An electron and a repulsive charge in a hard sphere with an electric field

In atomic units and without spin, H = ½p² + 1/r + 10z in the continuum ball r < 1, with ψ = 0 at its wall. Enclose E, the lowest level with L_z = 2. Levels are counted within that sector.

Bounds are rounded outwards (lower ones and floors down, upper ones up). Gaps come from the printed numbers.

Split off U = 10z, which is at least −10 in the ball. The rest separates, and local energies bound its first levels:
level | orbital | at least | with U = −10
1 | 3d | 18.23 | 8.23
2 | 4f | 25.92 | 15.92
3 | 5g | 34.91 | 24.91
4 | 4d | 43.38 | 33.38

Try f = r²(1 − r)Y(2, 2), where Y(ℓ, m) are normalized spherical harmonics with Condon–Shortley signs.
  zY(2, 2) = r[(√7/7)Y(3, 2)], and ⟨r⟩ = 7/10.
With ⟨½p²⟩ = 18 and ⟨1/r⟩ = 3/2, E ≤ 18 + 1.5 ≤ 19.50, and the variance is 133.4. Temple's bound E ≥ ⟨H⟩ − variance/(ρ − ⟨H⟩) needs a floor ρ under level 2 but above ⟨H⟩, and 15.92 is too low.

To raise it, replace U by sU − 10(1 − s), so that every level rises with s. A floor ρ for one level then stays valid at larger s. There, each negative root of (H − ρ)v = μ(H − ρ)²v in a basis gives a floor ρ + 1/μ for one of the levels below (Lehmann). With 105 polynomials, and each s chosen beforehand from their Ritz values:
s | floor used | new floors, from level 1 | seconds, given the matrices
0.8 | 33.38 for level 4 | 15.71, 23.76, 32.85 | 0.005
1 | 32.85 for level 3 | 17.43, 25.66 | 0.005
With ρ = 25.66 as the floor for level 2, the single function f gives about 19.500 − 133.4/6.16, so E ≥ −3. Four orthogonal functions, each normalized, do better:
function | row of H | row of H² | coefficient
r²(1 − r)Y(2, 2) | 19.5000, 6.1518, 2.6968, 0 | 513.673, 800.346, 137.200, 52.630 | 30
r²(1 − r)(r − 7/10)Y(2, 2) | 6.1518, 50.0238, 0.9759, 2.3440 | 800.346, 4152.714, 122.231, 317.422 | −7
r³(1 − r)Y(3, 2) | 2.6968, 0.9759, 28.8750, 11.1890 | 137.200, 122.231, 1223.338, 2073.928 | −4
r³(1 − r)(r − 3/4)Y(3, 2) | 0, 2.3440, 11.1890, 68.7917 | 52.630, 317.422, 2073.928, 8790.274 | 1
That mixture has ⟨H⟩ ≈ 17233.2923/966 ≈ 17.8398, ⟨H²⟩ ≈ 314046.452/966 ≈ 325.100 and variance 6.84, so 16.96 ≤ E ≤ 17.84.

Lehmann's lower bound is Temple's for the best mixture. Here it and Ritz's upper bound use polynomials in r, x, y and z that vanish at the wall, and Δ ≈ 8.23 is the distance to level 2.
degree | functions | Lehmann from 25.66 | Ritz | gap/Δ | seconds, given the matrices
3 | 1 | −3 | 20 | 2.8 | 0.004
4 | 3 | 16.98 | 17.76 | 0.095 | 0.004
5 | 6 | 17.30 | 17.47 | 0.021 | 0.004
6 | 10 | 17.4289 | 17.4379 | 0.0011 | 0.004
7 | 15 | 17.43539 | 17.43603 | 7.8e-5 | 0.004
9 | 28 | 17.4359429 | 17.4359475 | 5.6e-7 | 0.005
The first floor, 15.92, is below E itself.

The best function has ⟨z⟩ ≈ −0.156 (f has 0), and its largest weights are 0.9057 on Y(2, 2), 0.0913 on Y(3, 2), 0.0029 on Y(4, 2), 4.4e-5 on Y(5, 2) and 3.7e-7 on Y(6, 2) (uncertified).

Scaling the applied field:
factor | steps in s | level 2's floor before | after | lower | upper
0.1 | 1 | 24.92 | 25.92 | 18.2267 | 18.2268
0.3 | 1 | 22.92 | 25.90 | 18.1611 | 18.1612
0.7 | 1 | 18.92 | 25.80 | 17.8379 | 17.8380
1 | 2 | 15.92 | 25.66 | 17.4359 | 17.4360
1.3 | 2 | 12.92 | 25.46 | 16.9081 | 16.9082